Bottom of the lowest band, from local energies, in a body-centred tetragonal lattice with space group I4mm

A particle in the infinite continuum has H = −∇² + V, where

V = −3 C₁ + 2.5 C₂
C₁ = cos x cos z + cos y cos z
C₂ = sin 2z

The coordinates are the phases bᵢ·r of the conventional cell's reciprocal basis, so ∇² = ∂x² + ∂y² + 1.5∂z², with energies in units of ħ²b₁²/2m. Reciprocal vectors G = (h, j, l) have integer entries with h + j + l even, and |G|² = h² + j² + 1.5l². Bound the least energy E₀, which is measured from V's mean.

Bounds are rounded outwards (lower ones down, upper ones up). Percentages come from the printed numbers.

Term by term V ≥ −(3×2 + 2.5×1) = −8.5, and subdividing the cell proves V ≥ v = −7.38. To improve on E₀ ≥ −7.38, write H = (∇ + ∇S)†·(∇ + ∇S) + ε, with S real and periodic. Here ε = V + ∇²S − |∇S|² is the local energy of exp(−S). The first term is nonnegative and annihilates exp(−S), so min ε ≤ E₀ ≤ max ε (Barta).

Build S from C₁ and C₂. Each symmetrized wave C below has −∇²C = tC, so its coefficient in ∇Cᵢ·∇Cⱼ is that in CᵢCⱼ times (tᵢ + tⱼ − t)/2.

wave | t | size at most
C₁ | 2.5 | 2
C₂ | 6 | 1
C₃ = cos x cos y | 2 | 1
C₄ = cos x sin z + cos y sin z | 2.5 | 2
C₅ = cos 2x + cos 2y | 4 | 2
C₆ = cos 2z | 6 | 1
C₇ = cos x cos y cos 2z | 8 | 1
C₈ = cos 2x cos 2z + cos 2y cos 2z | 10 | 2
C₉ = cos x sin 3z + cos y sin 3z | 14.5 | 2
C₁₀ = cos 4z | 24 | 1

C₁² = 1/2 + C₃ + (1/4) C₅ + (1/2) C₆ + C₇ + (1/4) C₈, so |∇C₁|² = 5/4 + (3/2) C₃ + (1/8) C₅ − (1/4) C₆ − (3/2) C₇ − (5/8) C₈
C₁C₂ = (1/2) C₄ + (1/2) C₉, so ∇C₁·∇C₂ = (3/2) C₄ − (3/2) C₉
C₂² = 1/2 − (1/2) C₁₀, so |∇C₂|² = 3 + 3 C₁₀

For S = s₁C₁ + s₂C₂, ε has mean −1.25 s₁² − 3 s₂², and its terms include C₁ times −3 − 2.5 s₁ and C₂ times 2.5 − 6 s₂.

The coefficients −1.2 and 5/12 would make ∇²S cancel V. Tuned for a term-by-term estimate, S = −0.001 C₁ + 0.41 C₂ gives
ε = −0.50430125 − 2.9975 C₁ + 0.04 C₂ − 0.0000015 C₃ + 0.00123 C₄ − 0.000000125 C₅ + 0.00000025 C₆ + 0.0000015 C₇ + 0.000000625 C₈ − 0.00123 C₉ − 0.5043 C₁₀.
The waves add up to at most 6.545 in size, so E₀ ≥ −7.05.

Tuned for the true minimum, S = −0.44 C₁ + 0.27 C₂ gives
ε = −0.4607 − 1.9 C₁ + 0.88 C₂ − 0.2904 C₃ + 0.3564 C₄ − 0.0242 C₅ + 0.0484 C₆ + 0.2904 C₇ + 0.121 C₈ − 0.3564 C₉ − 0.2187 C₁₀.
At (0, 0, 0), ε ≈ −4.24, and subdivision proves −4.27 ≤ ε ≤ 4.2 everywhere.

Since min ε is concave in S, it can be maximized numerically, and then proved by subdivision. The listed waves join S in order of their terms' sizes in the last ε above. The shortfall is measured from the upper end of −2.5229 ≤ E₀ ≤ −2.5228, which Ritz's method and a Schur complement give in 665 fully symmetric functions (the ground state is positive, so it has that symmetry).

waves in S | rounded coefficients of C₁, C₂ | E₀ ≥ | relative shortfall | time
C₁ and C₂ | −0.44, 0.28 | −4.26 | 69% | 50 ms
+ C₄, C₉ | −0.67, 0.17 | −3.40 | 35% | 0.1 s
+ C₃, C₇, C₈ | −0.73, 0.21 | −3.04 | 21% | 0.4 s
+ C₅, C₆, C₁₀ | −0.65, 0.31 | −2.93 | 16% | 3.0 s
+ 10 more from the previous row's ε | −0.75, 0.30 | −2.70 | 7.0% | 0.99 s
+ 20 more from the previous row's ε | −0.83, 0.32 | −2.608 | 3.4% | 1.8 s

Add one wave to C₁ and C₂ and optimize again, for six of the eight others. C₃ with a rounded coefficient of −0.50 gives E₀ ≥ −3.42 (removing 48% of the shortfall), C₄ with 0.26 gives −3.44 (47%), C₇ with 0.15 gives −4.03 (13%), C₈ with 0.058 gives −4.08 (10%), C₉ with −0.024 gives −4.06 (12%) and C₁₀ with −0.0082 gives −4.21 (2.9%).

Second-order perturbation theory gives −3²×(1/2)/2.5 − 2.5²×(1/2)/6 ≈ −2.321, which is provably too high, by about 8.0% of |E₀|.